Closed-form bounds for a benzenoid C₃₃H₁₉ radical of eight rings in the Hubbard model

The molecule is C₃₃H₁₉, with the SMILES [CH]1C2=CC=CC=C2C=C2C=CC3=CC=C4C(=CC5=C6C(=CC7=CC=CC=C75)C=CC=C46)C3=C12. Its 33 carbons, numbered in that order, have one π orbital each, and the 40 bonds are 1–2–…–27, 28–29–30–31, 32–33, 1–33, 2–7, 9–33, 12–32, 15–31, 16–32, 18–27, 19–31, 20–28 and 22–27. The Hamiltonian is H = −t Σ hᵢⱼ + U Σ nᵢ↑nᵢ↓, where hᵢⱼ = Σσ (c†ᵢσ cⱼσ + h.c.) hops along a bond. Here t = 1 and U = 6, so energies are in units of t.

We bracket E₀, the lowest energy of this finite lattice model with 33 π electrons, from the bond graph and its spectrum. Working figures are rounded, while bounds come from interval arithmetic.

Bounds are rounded outwards (lower ones down, upper ones up), and working figures to the nearest. Gaps and percentages come from the printed bounds.

The graph is bipartite, with the 17 atoms 1, 3, 5, 7, 9, 11, 13, 15, 17, 19, 21, 23, 25, 27, 28, 30 and 32 on one sublattice and 16 on the other, so by Lieb's theorem the ground state has spin 1/2. Its adjacency matrix A has one zero eigenvalue, and the others are ±x, where y = x² solves y¹⁶ − 40y¹⁵ + 719y¹⁴ − … + 5304 = 0. So x = 2.61130, 2.44973, 2.22400, 2.05486, 1.82831, 1.64299, 1.51371, 1.45311, 1.30080, 1.21647, 1.11803, 1, 0.91094, 0.85081, 0.63504 and 0.43300. Dropping the repulsion gives E₀ ≥ −2Σx ≥ −46.487.

At half filling the repulsion equals 3Σ(nᵢ − 1)². Give each atom all of its repulsion and half of each hop. Its d neighbours act as one orbital with hopping √d/2, so that star's lowest energy is 1.5 − √(2.25 + d). With 19 of degree 2 and 14 of degree 3, E₀ ≥ −19×0.5616 − 14×0.7913 = −21.7486.

Langer and Mattis's bound splits H − 49.5 by spin, into two copies of Tσ + 1.5Σsᵢ(nᵢσ − ½), where Tσ is one spin's hopping and sᵢ = 2nᵢ,−σ − 1 = ±1 is conserved. With s the diagonal matrix of those signs, each is at least −½tr√(A² + 2.25 − 1.5(As + sA)). Changing sign on one sublattice reverses only the last term, so by concavity it can be dropped:
E₀ ≥ 49.5 − tr√(A² + 2.25) ≈ 49.5 − 2(3.0115 + 2.8725 + 2.6826 + 2.5441 + 2.3649 + 2.2247 + 2.1310 + 2.0884 + 1.9855 + 1.9313 + 1.8708 + 1.8028 + 1.7549 + 1.7245 + 1.6289 + 1.5612) − 1.5 = −20.3592, and the certified bound is E₀ ≥ −20.360.

For upper bounds, let the two spins fill the negative levels of −A with opposite staggered potentials ±Δ. At Δ = 2.6, with ω = √(x² + Δ²), each eigenvalue ±x contributes −x²/ω to the hopping energy and Δ/ω to the total staggered moment.

x | eigenvalues | ω | x²/ω | Δ/ω
2.61130 | 2 | 3.68495 | 1.85047 | 0.70557
2.44973 | 2 | 3.57228 | 1.67993 | 0.72783
2.22400 | 2 | 3.42143 | 1.44565 | 0.75992
2.05486 | 2 | 3.31398 | 1.27413 | 0.78456
1.82831 | 2 | 3.17848 | 1.05167 | 0.81800
1.64299 | 2 | 3.07562 | 0.87768 | 0.84536
1.51371 | 2 | 3.00854 | 0.76160 | 0.86421
1.45311 | 2 | 2.97851 | 0.70892 | 0.87292
1.30080 | 2 | 2.90725 | 0.58202 | 0.89432
1.21647 | 2 | 2.87051 | 0.51552 | 0.90576
1.11803 | 2 | 2.83019 | 0.44166 | 0.91867
1.00000 | 2 | 2.78568 | 0.35898 | 0.93334
0.91094 | 2 | 2.75496 | 0.30121 | 0.94375
0.85081 | 2 | 2.73567 | 0.26461 | 0.95041
0.63504 | 2 | 2.67643 | 0.15068 | 0.97144
0.43300 | 2 | 2.63581 | 0.07113 | 0.98641
0.00000 | 1 | 2.60000 | 0.00000 | 1.00000

The hopping energy is −24.67172, and the moment per atom is m = 0.871665. Each atom's double occupancy is (1 − mᵢ²)/4, and uneven moments only lower the total, so this spin-density wave's repulsion is at most 49.5(1 − m²) ≈ 11.88991, and E₀ ≤ −12.781. A self-consistent unrestricted determinant reaches −12.807, with |n↑ − n↓| = 0.89 (1, 3, 4, 5, 6, 8, 10, 11, 13, 14, 17, 21, 23, 24, 25, 26, 28, 29, 30), 0.85 (19, 32) and 0.84 (2, 7, 9, 12, 15, 16, 18, 20, 22, 27, 31, 33) on the atoms in brackets.

A product of singlets puts the six-electron ground state on the hexagons {1, 2, 7, 8, 9, 33}, {12, 13, 14, 15, 16, 32}, {19, 20, 28, 29, 30, 31} and {22, 23, 24, 25, 26, 27} (at most −2.6485 each) and the two-electron one on 3–4, 5–6, 10–11 and 17–18 (3 − √13 = −0.6056 each), and leaves one electron on atom 21. The other 12 bonds average to zero, so E₀ ≤ −13.016.

With the product of singlets, −20.360 ≤ E₀ ≤ −13.016, a gap of 56% of that state's binding energy from separate atoms. Redoing the closed-form constructions at other U gives:

U | E₀ ≥ | ≤ spin-density wave | ≤ product of singlets | gap to the best of these
0.5 | −42.702 | −42.365 | −36.163 | 0.80%
1 | −39.333 | −38.244 | −32.650 | 2.8%
2 | −33.689 | −30.073 | −26.581 | 12%
4 | −25.643 | −18.301 | −17.988 | 40%
8 | −16.718 | −9.758 | −10.080 | 66%
16 | −9.450 | −4.968 | −5.226 | 81%